Exactly solvable pieces for the spin-1 Heisenberg model on the star lattice, J = (1, 1/2)

Spins 1 sit on the infinite star lattice (3.12²). Its 2D cell has six sites (A1 to A6), and A6(0,−1) is A6 shifted by (0,−1) cells. Each cell's nine bonds form two symmetry classes:
class 1, J₁ = 1: A1–A2, A1–A3, A2–A3, A4–A5, A4–A6, A5–A6 (making triangles)
class 2, J₂ = 1/2: A1–A6(0,−1), A2–A4, A3–A5(−1,0) (making dimers)
H = Σ J Sᵢ·Sⱼ counts each bond once, with ħ = 1. Bound the ground-state energy per site, e.

Let cₖ be the mean of ⟨S·S⟩ over class k. The classes have 1 and 1/2 bonds per site, so e = c₁ + (1/4)c₂. An operator inequality on a small piece, averaged over its symmetry copies, constrains c₁ and c₂ in any state. Minimizing e under such constraints gives a lower bound. A piece's sites are numbered as listed, and a sum of spins shares its letter with its quantum number.

Single bonds allow −2 ≤ c₁, c₂ ≤ 1, so e ≥ −5/2, with the optimum c = (−2, −2).

Stars.
(a) On the two-arm star {A1, A2, A3}, K = S₂+S₃ and T = S₁+K give S₁·K = (1/2)T(T+1) − (1/2)K(K+1) − 1, with minimum −3 at (K, T) = (2, 1) (next −2 at (1, 0), then −1 at (1, 1) and (2, 2)). Its two bonds of class 1 give 2c₁ ≥ −3, which the last optimum's −4 violates.
(b) On the three-arm star {A1, A2, A3, A6(0,−1)}, K = S₂+S₃+S₄ and T = S₁+K give S₁·K = (1/2)T(T+1) − (1/2)K(K+1) − 1, with minimum −4 at (K, T) = (3, 2) (next −3 at (2, 1), then −2 at (1, 0)). Its bonds 1–2, 1–3 (class 1) and 1–4 (class 2) give 2c₁ + c₂ ≥ −4, which the last optimum's −6 violates.
By (a) and (b), e = (1/4)(2c₁) + (1/4)(2c₁ + c₂) ≥ −3/4 − 1 = −7/4, now at c = (−3/2, −1).

Simplices.
(c) On the triangle {A1, A2, A3}, T = S₁+S₂+S₃ gives S₁·S₂ + S₁·S₃ + S₂·S₃ = (1/2)T(T+1) − 3, with minimum −3 at T = 0 (next −2 at 1, then 0 at 2). Its three bonds of class 1 give 3c₁ ≥ −3, which the last optimum's −9/2 violates.
By (b) and (c), e = (1/4)(2c₁ + c₂) + (1/6)(3c₁) ≥ −1 − 1/2 = −3/2, now at c = (−1, −2).

Pieces with weighted inner bonds.
(d) On the tailed triangle {A1, A6(0,−1), A2, A3}, K = S₃+S₄, L = S₂+K and T = S₁+L give S₁·L + S₃·S₄ = (1/2)T(T+1) − (1/2)L(L+1) + (1/2)K(K+1) − 3, with minimum −4 at (K, L, T) = (0, 1, 0) and (1, 2, 1) (next −3). Its bonds 1–3, 1–4, 3–4 (class 1) and 1–2 (class 2) give 3c₁ + c₂ ≥ −4, which the last optimum's −5 violates.
By (c) and (d), e = (1/12)(3c₁) + (1/4)(3c₁ + c₂) ≥ −1/4 − 1 = −5/4, now at c = (−1, −1).

Trial states give upper bounds.
Point the spins in a plane, with A1 at 0°, A2 at 120°, A3 at 240°, A4 at 300°, A5 at 60°, A6 at 180° in every cell. Then c₁ = cos 120° and c₂ = cos 180°, so e ≤ −3/4 = −0.75.
Or isolate the triangles {A1, A2, A3} and {A4, A5, A6}, repeated in every cell. Rotation-averaged ground states make all other bonds vanish. On {A1, A2, A3}, the levels are those of (c). So e ≤ (−2 × 3)/6 = −1.

Each row keeps the pieces above it, except in the last column. Gaps run from the exact fractions above to the −1 of the product of pieces, relative to its magnitude.
pieces added | inequalities kept for these pieces (the strongest for each left side) | e ≥ | gap | e ≥ from these and single bonds
single bonds | 4 | −2.5000 | 150% | −2.5000
stars | 3 | −1.7500 | 75% | −1.7500
simplices | 1 | −1.5000 | 50% | −1.5000
pieces with weighted inner bonds | 6 | −1.2500 | 25% | −1.2500
The last column also rests on:
  4c₁ ≥ −4, from weights 2 (2–3) and 1 (1–2, 1–3) on the triangle {A1, A2, A3}
  for simplices, e = (1/4)c₂ + (1/3)(3c₁) ≥ −1/2 − 1 = −3/2
  for pieces with weighted inner bonds, e = (1/16)(4c₁) + (1/4)(3c₁ + c₂) ≥ −1/4 − 1 = −5/4
Of the inequalities kept in all rows together, five aren't printed above, as no bound in the table needs them.

So −1.2500 ≤ e ≤ −1.0000. The product of pieces, with c = (−1, 0), leaves slack 0 in (c) and 1 in (d). Multiplied by 1/12 and 1/4, that is 0% and 100% of the gap of 1/4. With e ≤ −1, single bonds and the lettered inequalities force −1.000 ≤ c₁ ≤ −0.500; c₂ ≤ 0.000.

Varying J₂ alone also uses:
  5c₁ + 2c₂ ≥ −7, from weights 2 (1–2, 1–3, 1–4) and 1 (3–4) on the tailed triangle {A1, A6(0,−1), A2, A3}
The bound is then a broken line:
J₂ | optimal c | e ≥
0 to 4/5 | (−1, −1) | −1 − (1/2)J₂
4/5 to 2 | (−3/5, −2) | −3/5 − J₂